Certified bond orders and charges of 1,8-naphthyridine in the extended Hubbard model

The molecule is C₈H₆N₂, with the SMILES c1cnc2ncccc2c1. Its 10 heavy atoms, numbered in that order, have one π orbital each, and the 11 bonds are 1–2–…–10, 1–10 and 4–9. The Hamiltonian is H = −t Σ hᵢⱼ + Σ εᵢnᵢ + U Σ nᵢ↑nᵢ↓ + V Σ (nᵢ − 1)(nⱼ − 1), where hᵢⱼ = Σσ (c†ᵢσ cⱼσ + h.c.) hops along a bond. Here t = 1, U = 6 and V = 1.5 on the bonds, so energies are in units of t. The site energy εᵢ is −0.5 on nitrogens 3 and 5, and 0 elsewhere.

Consider the lowest state of this finite lattice model with 10 π electrons and total spin S = Sᶻ = 0, or the equal mixture if there are several. We bound its expectation values of 12 local operators X, such as h₂₃, n₃, n₂↑n₂↓ and S₁·S₁₀. A bond's order is ⟨hᵢⱼ⟩/2.

Bounds are rounded outwards (lower ones down, upper ones up, after a tiny safety margin that can shift even round values). Ratios and percentages come from the printed numbers.

The Hückel levels are −2.416, −1.712, −1.459, −1, −0.812, 0.460, 1, 1.145, 1.565 and 2.230, so 10 free electrons close a shell below a gap of 1.272. Atom by atom, the frontier orbitals are (0.33, −0.14, −0.45, 0, 0.45, 0.14, −0.33, −0.41, 0, 0.41) at −0.812 and (0.21, 0.35, −0.37, 0, 0.37, −0.35, −0.21, 0.45, 0, −0.45) at 0.460. A Lanczos vector of spin 0 over 63,504 determinants shows that the lowest singlet has ⟨H⟩ ≤ −6.7333, against −5.5598 for the best determinant found, a correlation energy of 1.1735. So that singlet's ⟨X⟩ lies between the least and greatest values over all moments that obey its ceiling on ⟨H⟩, make ⟨A†B⟩ a positive semidefinite matrix, and have ⟨A†Z⟩ = 0 for Z = Σnᵢ − 10 and the total Sᶻ and S⁺. They are also invariant under spin rotations and the symmetry (1↔7, 2↔6, 3↔5, 8↔10). A and B run over 1, cᵢσ, nᵢ, nᵢ↑nᵢ↓, cᵢ↑cᵢ↓ and the spins Sᵢ and the families below, together with adjoints, spin-rotated images and i ↔ j.

level | added | moments | ⟨H⟩ ≥ | room under the ceiling | room/correlation energy | seconds for all X
1 | nᵢ↓cᵢ↑ on the 10 atoms | 254 | −9.8245 | 3.0912 | 263% | 3.6
2 | c†ᵢσ cⱼσ′ and cᵢσ cⱼσ′ on the 11 bonds | 586 | −7.9440 | 1.2107 | 103% | 17
3 | Sᶻᵢcⱼ↑ + S⁻ᵢcⱼ↓ on the 11 bonds; nᵢcⱼ↑ on the 11 bonds; c†ⱼ↓cᵢ↑cᵢ↓ on the 11 bonds | 1879 | −7.1963 | 0.4630 | 39% | 230
4 | stationarity conditions, ⟨[H, A†B]⟩ = 0, true of any eigenstate, for A and B of the form cᵢ↑ or nᵢ↓cᵢ↑ | 1934 | −7.1912 | 0.4579 | 39% | 260

Each end of each interval on ⟨X⟩ has its own verified certificate.

X | free electrons | level 1 | level 2 | level 3 | level 4 | symmetry-averaged trial state
h₁₂ | 1.222 | [−0.65, 1.99] | [0.10, 1.72] | [0.328, 1.461] | [0.409, 1.283] | 0.863
h₁,₁₀ | 1.439 | [−0.63, 2.00] | [0.17, 1.77] | [0.430, 1.557] | [0.536, 1.350] | 1.062
h₂₃ | 1.401 | [−0.63, 2.00] | [0.18, 1.77] | [0.434, 1.558] | [0.540, 1.354] | 1.066
h₃₄ | 1.096 | [−0.64, 1.42] | [0.12, 1.38] | [0.336, 1.258] | [0.415, 1.128] | 0.808
h₈₉ | 1.108 | [−0.64, 1.42] | [0.12, 1.38] | [0.334, 1.258] | [0.413, 1.125] | 0.806
h₂₃ − h₈₉ | 0.293 | [−1.87, 2.16] | [−0.91, 1.24] | [−0.596, 0.985] | [−0.421, 0.797] | 0.260
n₃ | 1.226 | [0.42, 1.72] | [0.70, 1.42] | [0.843, 1.253] | [0.944, 1.151] | 1.037
n₄ | 0.912 | [0.12, 1.83] | [0.42, 1.50] | [0.653, 1.281] | [0.802, 1.136] | 0.973
n₂↑n₂↓ | 0.195 | [−0.01, 0.63] | [−0.01, 0.35] | [0.007, 0.227] | [0.044, 0.159] | 0.083
n₉↑n₉↓ | 0.252 | [−0.01, 0.89] | [−0.01, 0.57] | [0.003, 0.361] | [0.040, 0.262] | 0.115
S₁·S₁₀ | −0.194 | [−0.75, 0.75] | [−0.69, 0.18] | [−0.617, −0.050] | [−0.585, −0.065] | −0.415
S₃·S₄ | −0.113 | [−0.75, 0.75] | [−0.64, 0.19] | [−0.484, 0.038] | [−0.433, 0.023] | −0.248

Level 4 proves that the interaction lowers ⟨n₂↑n₂↓⟩. No level proves that bond 2–3 has a higher order than 8–9, that the interaction lowers ⟨S₁·S₁₀⟩, that atom 3 has a negative π charge or that atom 4 has a positive π charge, as in the trial state. Subtracting level 4's intervals of h₂₃ and h₈₉ would give [−0.585, 0.941], 1.25 times as wide as bounding the difference itself. Stationarity narrows the intervals by 8% for S₁·S₁₀ up to 50% for n₃.

A worse trial state raises the ceiling. At level 3 the interval for h₈₉ then grows like this:

ceiling raised by | room | interval | width/√room
0 | 0.4630 | [0.334, 1.258] | 1.4
0.5 | 0.9630 | [0.061, 1.354] | 1.3
1 | 1.4630 | [−0.166, 1.398] | 1.3
7 | 7.4630 | [−1.411, 1.415] | 1.0

From the first row to the third, the width goes as the room to the power 0.46, near the ½ expected if the least energy at fixed ⟨X⟩ is quadratic in ⟨X⟩.